Weighted cluster bounds for the extended Hubbard model on the Kekulé honeycomb lattice at n = 1/3

Spin-½ electrons move on an infinite two-dimensional lattice with sites A, B, C, D, E and F in each cell. Each cell's bonds, with the far end's cell offset in brackets, are of two types:
  α (in hexagons): A–B, A–F, B–C, C–D, D–E, E–F, with t = 1, V = −0.5
  β (between hexagons): A–D(1,0), B–E(0,1), F–C(1,−1), with t = 0.5, V = −0.25
Each site has three bonds.

  H = Σ_bonds [−t T_ij + V n_i n_j] + Σ_sites U d_i,

with T_ij = Σ_σ (c†_iσ c_jσ + h.c.), n_i = n_i↑ + n_i↓ and d_i = n_i↑ n_i↓. Here U = 4. There are n = 1/3 electrons per site, or 2 per cell, and e is the ground-state energy per site. How well do clusters of 2 to 8 sites bound e from below?

Bounds are rounded outwards (lower ones down, upper ones up), and levels are rounded down unless marked “about”; a tiny safety margin can shift even round values. Unless stated otherwise, gaps and percentages come from the printed numbers.

Single bonds. Sharing each site's terms equally among its bonds writes H − μ Σ n_i, with μ = −3, as a sum of two-site operators h.
  α, 6 per cell: h = −T_12 − 0.5 n_1 n_2 + (4/3)(d_1 + d_2) + (n_1 + n_2). Its covalent and even ionic singlets form [[1.5, −2], [−2, 10/3]]. With N = 0 to 4 electrons the lowest levels are 0, 0, 29/12 − (1/12)√697 ≥ 0.2166, 7/3 and 14/3.
  β, 3 per cell: h = −0.5 T_12 − 0.25 n_1 n_2 + (4/3)(d_1 + d_2) + (n_1 + n_2). Its covalent and even ionic singlets form [[1.75, −1], [−1, 10/3]]. The levels are 0, 0.5, 61/24 − (1/24)√937 ≥ 1.2662, 10/3 and 17/3.
A cell has ⟨Σ n_i⟩ = 2, so e ≥ [6 × (0) + 3 × (0) − 3 × 2]/6 = −1.0000.

Upper bounds come from trial states. Uncorrelated sites, filled at random so as to minimize just the on-site terms, have energy −5/72. A Hartree–Fock state (local spins up to 0.07, hardly any net spin) gives e ≤ −0.6382. Separate strips holding 8/9 of the bonds, in matrix-product states of bond dimension 120, give e ≤ −0.6770. A gap is the distance from a lower bound to −0.6770, relative to the energy −5/72 + 0.6770 ≈ 0.6076 gained over the uncorrelated sites.

Anderson's clusters. Averaging a ground state over the lattice's symmetries keeps its energy and gives equivalent terms equal means. All sites are equivalent. So if a cluster operator h has the same total coefficient, for each type of term, as one cell of H − μ Σ n_i, then 6e − 2μ = ⟨h⟩, which is at least the lowest level λ of h over all sectors of particle number and Sᶻ. Each bound has its own best μ, and a cluster's means refer to a mixture of the lowest states of h with the right density. The table gives the lower bound on e when each total is shared equally, and when the shares are optimized. Sites are named by position, so B10 is site B of cell (1,0).
row | sites | shape | bonds | largest sector | equal weights | optimized | gap | seconds
(a) | A00 B00 E01 | path | 1α 1β | 9 | −1.0308 | −0.8334 | 26% | <0.1
(b) | A00 B00 C00 E01 | star | 2α 1β | 36 | −0.9610 | −0.8100 | 22% | <0.1
(c) | A00 B00 C00 D00 E01 | tree | 3α 1β | 100 | −0.9242 | −0.8044 | 21% | 0.2
(d) | A00 B00 E01 F01 C10 D10 | 6-ring | 3α 3β | 400 | −0.8086 | −0.8086 | 22% | <0.1
(e) | A00 B00 C00 D01 E01 F01 | tree | 4α 1β | 400 | −0.9499 | −0.8046 | 21% | 0.2
(f) | A00 B00 C00 D00 E00 F00 E01 | 6-ring, one dangling site | 6α 1β | 1225 | −0.8029 | −0.7680 | 15% | 0.8
(g) | A00 B00 C00 D00 D01 E01 F01 | tree | 5α 1β | 1225 | −0.9233 | −0.7797 | 17% | 1
(h) | A00 B00 C00 D00 E00 F00 D01 E01 | 6-ring, two dangling sites | 7α 1β | 4900 | −0.8298 | −0.7594 | 14% | 8
(i) | A00 B00 C00 F00 D01 E01 F01 D10 | tree | 5α 2β | 4900 | −0.9002 | −0.7690 | 15% | 10
With equal weights (e), (g), (h) and (i) each lose to some smaller cluster. Optimized, (f) with 7 sites beats every equal-weight row. At equal size, optimized (e) beats (d) despite having fewer bonds.

Number the sites as listed, from 1. Row (a) has bonds α 12, β 23. Its optimized weights, at μ = −2.49, round to
  h = −6 T_12 − 1.5 T_23 + 8 d_1 + 8 d_2 + 8 d_3 − 3 n_1 n_2 − 0.75 n_2 n_3 + 5.98 n_1 + 7.48 n_2 + 1.48 n_3.
With 0, 1, 2, … electrons the lowest levels are about 0.000, −0.020, 0.60, 3.24, 11.75, 24.72, 38.88. The proved minimum gives e ≥ [−0.0201 − 2.49 × 2]/6 ≥ −0.8334.

Row (b) has bonds α 12 23, β 24. Its optimized weights, at μ = −2.21, round to
  h = −6(T_12 + T_23)/2 − 1.5 T_24 + 9.06(d_1 + d_3)/2 + 12.05 d_2 + 2.89 d_4 − 3(n_1 n_2 + n_2 n_3)/2 − 0.75 n_2 n_4 + 5.25(n_1 + n_3)/2 + 6.82 n_2 + 1.19 n_4.
The levels are about 0.00, −0.438, −0.443, 1.04, 3.94, 7.58, 12.82, 22.02, 35.52. The proved minimum gives e ≥ [−0.4434 − 2.21 × 2]/6 ≥ −0.8106. A separate certificate, not shown, has less rounded coefficients, and its own minimum over all particle numbers gives −0.8100.

Row (c) has bonds α 12 23 34, β 25. Its optimized weights, at μ = −2.27, round to
  h = −0.89 T_12 − 3.18 T_23 − 1.93 T_34 − 1.5 T_25 + 1.45 d_1 + 9.28 d_2 + 8.04 d_3 + 2.83 d_4 + 2.4 d_5 + 0.01 n_1 n_2 − 1.78 n_2 n_3 − 1.23 n_3 n_4 − 0.75 n_2 n_5 + 0.69 n_1 + 5 n_2 + 4.77 n_3 + 1.82 n_4 + 1.34 n_5.
The levels are about 0.00, −0.283, −0.288, 0.58, 1.80, 3.66, 6.09, 10.15, 14.52, 24.48, 36.24. The proved minimum gives e ≥ [−0.2877 − 2.27 × 2]/6 ≥ −0.8047. A separate certificate with less rounded coefficients gives −0.8044.

Row (f) has bonds α 12 16 23 34 45 56, β 27. In its certificate, at μ = −1.52, h is the sum over rows of the coefficient times the average of the operators.
operators | equal share | mean at equal shares (uncertified) | optimized coefficient, rounded
T_ij on α bonds, total −6:
  T_12, T_23 | 1/3 | 0.79 | −2.25
  T_16, T_34 | 1/3 | 0.49 | −2.45
  T_45, T_56 | 1/3 | 0.50 | −1.3
d_i, total 24:
  d_1, d_3 | 2/7 | 0.01 | 7.65
  d_2 | 1/7 | 0.04 | 6.38
  d_4, d_6 | 2/7 | 0.004 | 5.77
  d_5 | 1/7 | 0.004 | 2.08
  d_7 | 1/7 | 0.01 | 2.12
n_i n_j on α bonds, total −3:
  n_1 n_2, n_2 n_3 | 1/3 | 0.12 | −0.71
  n_1 n_6, n_3 n_4 | 1/3 | 0.05 | −1.7
  n_4 n_5, n_5 n_6 | 1/3 | 0.03 | −0.59
n_i, total 9.12:
  n_1, n_3 | 2/7 | 0.31 | 2.8
  n_2 | 1/7 | 0.60 | 2.6
  n_4, n_6 | 2/7 | 0.25 | 2.18
  n_5 | 1/7 | 0.27 | 0.63
  n_7 | 1/7 | 0.33 | 0.91
The terms that leave no choice add −1.5 T_27 − 0.75 n_2 n_7.
The levels are about 0.00, −0.85, −1.567, −1.569, −1.571, −1.30, −0.94, 0.29, 2.20, 5.16, 8.27, 11.49, 15.16, 20.14, 27.24. The proved minimum gives e ≥ [−1.5711 − 1.52 × 2]/6 ≥ −0.7686. A separate certificate with less rounded coefficients gives −0.7680. Equal weights let ⟨n_2⟩ exceed ⟨n_4⟩ by 0.35, and the optimum brings both to about 0.33.

Reweighting (f) gains 0.0349, or 28% of its gap at equal weights. By the unrounded bounds of separate runs, reweighting only n_i gives 89% of that gain, only T_ij gives 44%, only d_i gives 40% and only n_i n_j gives 35%. Reweighting all but n_i gives 76%, all but T_ij gives 94%, all but d_i gives 95% and all but n_i n_j gives 98%.

The gap 0.0910 of (f) splits among the terms of H by the difference of their uncertified means:
term | coefficient per site | mean in the bound | in the best trial state | part of the gap
T_ij on α bonds | −1 | 0.60637 | 0.61498 | −0.0086
T_ij on β bonds | −0.25 | 0.62452 | 0.19498 | 0.1074
d_i | 4 | 0.00870 | 0.00746 | −0.0050
n_i n_j on α bonds | −0.5 | 0.06595 | 0.05948 | 0.0032
n_i n_j on β bonds | −0.125 | 0.05826 | 0.10705 | −0.0061
These approximate parts add up to 0.0909.

Result: −0.7594 ≤ e ≤ −0.6770, a gap of 14%. The lower bound comes from row (h), by a separate certificate that is not shown. The best mean-field energy found, −0.6382, is too high by 0.0388 to 0.1212.